Bounds on H₇⁵⁺ (centred octahedron, R = 2 bohr) carried over from other molecules

Two electrons move in the continuum around fixed nuclei: H(2) and H(3) are the poles of a regular octahedron and H(4), H(5), H(6) and H(7) go round its equator, all at a distance R from H(1) at its centre, where R = 2. In atomic units Ĥ = h₁ + h₂ + 1/r₁₂, with h = −∇²/2 − 1/r_H(1) − 1/r_H(2) − 1/r_H(3) − 1/r_H(4) − 1/r_H(5) − 1/r_H(6) − 1/r_H(7). Energies omit the nuclear repulsion, 6·1/2 + 12·1/2.828 + 3·1/4 ≈ 7.993. The point group is Oh, with H(1) at (0, 0, 0) and H(2) at (0, 2.00, 0) and the others placed by symmetry. How well do certified results for other charges and sizes bound the energy E of its lowest singlet and triplet, with no new integral?

Bounds are rounded outwards (lower ones down, upper ones up), with L/κ and its weighted sum rounded down and the cost of missing charge up. Percentages come from the printed numbers.

Let another molecule have the certified lower bound L, and fit on some of these centres when enlarged κ times. Scaling gives κT − ΣZ/r + 1/r₁₂ ≥ L/κ with its charges Z, where T is the kinetic energy. Averaging over equivalent placings shares those charges out. From a library of solved molecules of comparable charge and size, a linear program picks some, with weights w that use no more repulsion than Ĥ has (Σw ≤ 1), and leave a share t = 1 − Σwκ ≥ 0 of T. If charges totalling z are missing once w is rounded down, they and tT are bounded like a hydrogenic atom, which costs z²/t for singlets and 5z²/(8t) for triplets. Then E is at least Σ wL/κ less that cost. Each row names a molecule, its charges and the centres that it is put on, and κ is the first two centres' distance here over that in the molecule (rounded up if irrational). The linear program is run with molecules of up to two, six and then seven centres, and a run is left out if it closes under a tenth of the remaining gap to the direct upper bound below.

singlets of diatomics | L | κ | Z at H(1) | Z at H(2) | L/κ | w
Li₂⁴⁺ (3, 3) on H(1), H(2) | −11.539 | 2/2 = 1 | 3 | 0.5 | −11.539 | 0.211
Li₂⁴⁺ (3, 3) on H(1), H(2) | −10.670 | 2/3 = 2/3 | 3 | 0.5 | −16.005 | 0.121
Be₂⁶⁺ (4, 4) on H(2), H(4) | −18.805 | 2.828427/2.5 ≈ 1.13138 | 0 | 4/3 | −16.622 | 0.625
weighted sum |  | 239707/240000 | 0.996 | 1499/1500 | −14.7601 | 0.957

With z = 0.004 + 6·1/1500 and t = 293/240000, E ≥ −14.7601 − 0.0525 = −14.8126.

singlets of up to six centres | L | κ | Z at H(1) | Z at H(2) | L/κ | w
H₆⁴⁺ (1, 1, 1, 1, 1, 1) on H(2), H(3), H(4), H(5), H(6), H(7) | −4.413 | 4/4.242641 ≈ 0.94281 | 0 | 1 | −4.681 | 0.144
He₄H₂⁸⁺ (2, 2, 2, 1, 2, 1) on H(2), H(3), H(4), H(5), H(6), H(7) | −10.111 | 4/3.535534 ≈ 1.13138 | 0 | 5/3 | −8.937 | 0.113
H₅³⁺ (1, 1, 1, 1, 1) on H(1), H(2), H(4), H(3), H(6) | −3.223 | 2/3 = 2/3 | 1 | 2/3 | −4.835 | 0.484
He₅⁸⁺ (2, 2, 2, 2, 2) on H(1), H(2), H(4), H(3), H(6) | −15.761 | 2/1.25 = 1.6 | 2 | 4/3 | −9.851 | 0.257
weighted sum |  | 149621587/150000000 | 0.998 | 2993/3000 | −6.5558 | 0.998

With z = 0.002 + 6·7/3000 and t = 378413/150000000, E ≥ −6.5558 − 0.1015 = −6.6573. From above, the library's best singlet trial function for this shape, that of LiH₆⁷⁺ (3, 1, 1, 1, 1, 1, 1) on H(1), H(2), H(3), H(4), H(5), H(6), H(7), with κ = 2, has T ≤ 7.937, 1/r₁₂ ≤ 1.670 and Σ1/r ≥ 5.602 at H(1) and 1.988 at H(2)/H(3)/H(4)/H(5)/H(6)/H(7), so E ≤ 7.937/2² + (1.670 − 5.602 − 6·1.988)/2 ≤ −5.945.

triplets of diatomics | L | κ | Z at H(1) | Z at H(2) | L/κ | w
Li₂⁴⁺ (3, 3) on H(2), H(4) | −10.670 | 2.828427/3 ≈ 0.94281 | 0 | 1 | −11.318 | 0.079
BeLi⁵⁺ (4, 3) on H(1), H(2) | −15.518 | 2/2 = 1 | 4 | 0.5 | −15.518 | 0.25
Be₂⁶⁺ (4, 4) on H(2), H(4) | −18.805 | 2.828427/2.5 ≈ 1.13138 | 0 | 4/3 | −16.622 | 0.596
weighted sum |  | 0.99878447 | 1 | 749/750 | −14.6804 | 0.925

With z = 6·1/750 and t = 0.00121553, E ≥ −14.6804 − 0.0330 = −14.7134.

triplets of up to six centres | L | κ | Z at H(1) | Z at H(2) | L/κ | w
H₆⁴⁺ (1, 1, 1, 1, 1, 1) on H(2), H(3), H(4), H(5), H(6), H(7) | −4.140 | 4/4.242641 ≈ 0.94281 | 0 | 1 | −4.392 | 0.144
He₄H₂⁸⁺ (2, 2, 2, 1, 2, 1) on H(2), H(3), H(4), H(5), H(6), H(7) | −9.934 | 4/3.535534 ≈ 1.13138 | 0 | 5/3 | −8.781 | 0.113
H₅³⁺ (1, 1, 1, 1, 1) on H(1), H(2), H(4), H(3), H(6) | −3.057 | 2/3 = 2/3 | 1 | 2/3 | −4.586 | 0.484
He₅⁸⁺ (2, 2, 2, 2, 2) on H(1), H(2), H(4), H(3), H(6) | −14.484 | 2/1.25 = 1.6 | 2 | 4/3 | −9.053 | 0.257
weighted sum |  | 149621587/150000000 | 0.998 | 2993/3000 | −6.1710 | 0.998

With z = 0.002 + 6·7/3000 and t = 378413/150000000, E ≥ −6.1710 − 0.0635 = −6.2345. From above, the library's best triplet trial function for this shape, that of LiH₆⁷⁺ (3, 1, 1, 1, 1, 1, 1) on H(1), H(2), H(3), H(4), H(5), H(6), H(7), with κ = 2, has T ≤ 7.089, 1/r₁₂ ≤ 0.913 and Σ1/r ≥ 4.088 at H(1) and 1.901 at H(2)/H(3)/H(4)/H(5)/H(6)/H(7), so E ≤ 7.089/2² + (0.913 − 4.088 − 6·1.901)/2 ≤ −5.518.

Solving this system directly shows the losses. In brackets is each bound's distance from the direct upper bound, relative to the ionization energy (the ion's ground energy, from a separate trial function, less this level's upper bound: −3.451 + 6.243 = 2.792 for ¹A₁g, −3.451 + 5.700 = 2.249 for ³T₁u):

spin | direct enclosure | direct, without electron repulsion | carried lower bounds | carried upper bound
singlet | [−6.243942, −6.243427] | −6.904 (24%) | −14.8126 (307%), −6.6573 (15%) | −5.945 (11%)
triplet | [−5.700605, −5.700259] | −6.135 (19%) | −14.7134 (401%), −6.2345 (24%) | −5.518 (8.1%)